Ground state of a quantum graph with four independent loops and five Dirichlet ends

The wires are AB, AD, AK, BC, CE, CF, DJ, EF, EG, FH, GI, HK, IJ, IK, BO, DO, GO, HO, JO of length 1. On each, the Hamiltonian is −d²/dx². At an end marked O, ψ = 0. At the vertices A to K, ψ is continuous and its outgoing slopes add up to zero. Bound the lowest level λ₁.

Bounds are rounded outwards (lower ones down, upper ones up), and the tabulated energies are rounded up. Gaps come from the printed bounds.

The total length is 19, and every point has two routes to O that share no wire, so rearrangement onto an interval gives λ₁ ≥ π²/361 ≥ 0.0273.

The torsion function w solves −w″ = 1. Its vertex values, named after the vertices, obey Σ(own − neighbour's)/ℓ = Σℓ/2, summed over a vertex's wires, of lengths ℓ:

6A − 2B − 2D − 2K = 3
−2A + 6B − 2C = 3
−2B + 6C − 2E − 2F = 3
−2A + 6D − 2J = 3
−2C + 6E − 2F − 2G = 3
−2C − 2E + 6F − 2H = 3
−2E + 6G − 2I = 3
−2F + 6H − 2K = 3
−2G + 6I − 2J − 2K = 3
−2D − 2I + 6J = 3
−2A − 2H − 2I + 6K = 3

So (A, B, C, D, E, F, G, H, I, J, K) = (1131, 981, 1401, 771, 1401, 1410, 981, 1017, 1131, 771, 1230)/274.

wire | ℓ | w, with x from the first end | maximum | ∫w | ∫w²
AB | 1 | 1131/274 − 13x/274 − x²/2 | 4.128 at A | 3.93735 | 15.529
AD | 1 | 1131/274 − 223x/274 − x²/2 | 4.128 at A | 3.55414 | 12.777
AK | 1 | 1131/274 + 118x/137 − x²/2 | 4.499 at x = 118/137 | 4.39173 | 19.300
BC | 1 | 981/274 + 557x/274 − x²/2 | 5.113 at C | 4.43005 | 19.823
CE | 1 | 1401/274 + x/2 − x²/2 | 5.238 at x = 1/2 | 5.19647 | 27.005
CF | 1 | 1401/274 + 73x/137 − x²/2 | 5.255 at x = 73/137 | 5.21290 | 27.176
DJ | 1 | 771/274 + x/2 − x²/2 | 2.939 at x = 1/2 | 2.89720 | 8.395
EF | 1 | 1401/274 + 73x/137 − x²/2 | 5.255 at x = 73/137 | 5.21290 | 27.176
EG | 1 | 1401/274 − 283x/274 − x²/2 | 5.113 at E | 4.43005 | 19.823
FH | 1 | 705/137 − 128x/137 − x²/2 | 5.146 at F | 4.51217 | 20.532
GI | 1 | 981/274 + 287x/274 − x²/2 | 4.128 at I | 3.93735 | 15.529
HK | 1 | 1017/274 + 175x/137 − x²/2 | 4.489 at K | 4.18370 | 17.555
IJ | 1 | 1131/274 − 223x/274 − x²/2 | 4.128 at I | 3.55414 | 12.777
IK | 1 | 1131/274 + 118x/137 − x²/2 | 4.499 at x = 118/137 | 4.39173 | 19.300
BO | 1 | 981/274 − 422x/137 − x²/2 | 3.580 at B | 1.87348 | 4.580
DO | 1 | 771/274 − 317x/137 − x²/2 | 2.814 at D | 1.49027 | 2.882
GO | 1 | 981/274 − 422x/137 − x²/2 | 3.580 at G | 1.87348 | 4.580
HO | 1 | 1017/274 − 440x/137 − x²/2 | 3.712 at H | 1.93917 | 4.910
JO | 1 | 771/274 − 317x/137 − x²/2 | 2.814 at J | 1.49027 | 2.882

For a positive function, the least value of −w″/w is a lower bound (Barta), so λ₁ ≥ 1/max w ≥ 0.1902. As a trial state, w gives λ₁ ≤ ∫w/∫w² ≈ 68.509/282.53, at most 0.2425.

Grounding one more vertex (ψ = 0 there) gives a lowest level of at most λ₂. The new torsion function peaks at 4.042 for A, 3.717 for B, 3.173 for C, 4.716 for D, 3.173 for E, 3.028 for F, 3.717 for G, 3.605 for H, 4.042 for I, 4.716 for J and 91/24 for K. With F grounded it has A = 26/9, B = 37/18, C = 16/9, D = 79/36, E = 16/9, G = 37/18, H = 53/36, I = 26/9, J = 79/36, K = 35/12 and peaks on AK and on IK, so Barta gives λ₂ ≥ 0.330.

The energy of w is 68.509/282.53 ≈ 0.24248, and its variance is 19/282.53 − 0.24248² ≈ 0.00845. Temple's bound is 0.24248 − 0.00845/(0.33 − 0.24248), so λ₁ ≥ 0.1459, no better than Barta's 0.1902. Each further step solves −v″ = w and replaces w by v. The table gives its energy and variance, and Temple's bound both with λ₂ ≥ 0.33 and with λ₂ ≥ 0.707, which an exact count of levels proves.

step | upper | variance | lower, with 0.33 | with 0.707 | smaller gap/upper | time so far
1 | 0.24249 | 0.00845 | 0.1459 | 0.2242 | 7.5% | <1 ms
2 | 0.238825 | 0.000171 | 0.23694 | 0.23845 | 0.16% | 3 ms
3 | 0.2385284 | 1.745×10⁻⁵ | 0.238337 | 0.238491 | 0.016% | 5 ms
4 | 0.23849574 | 1.96×10⁻⁶ | 0.2384743 | 0.2384915 | 0.0018% | 7 ms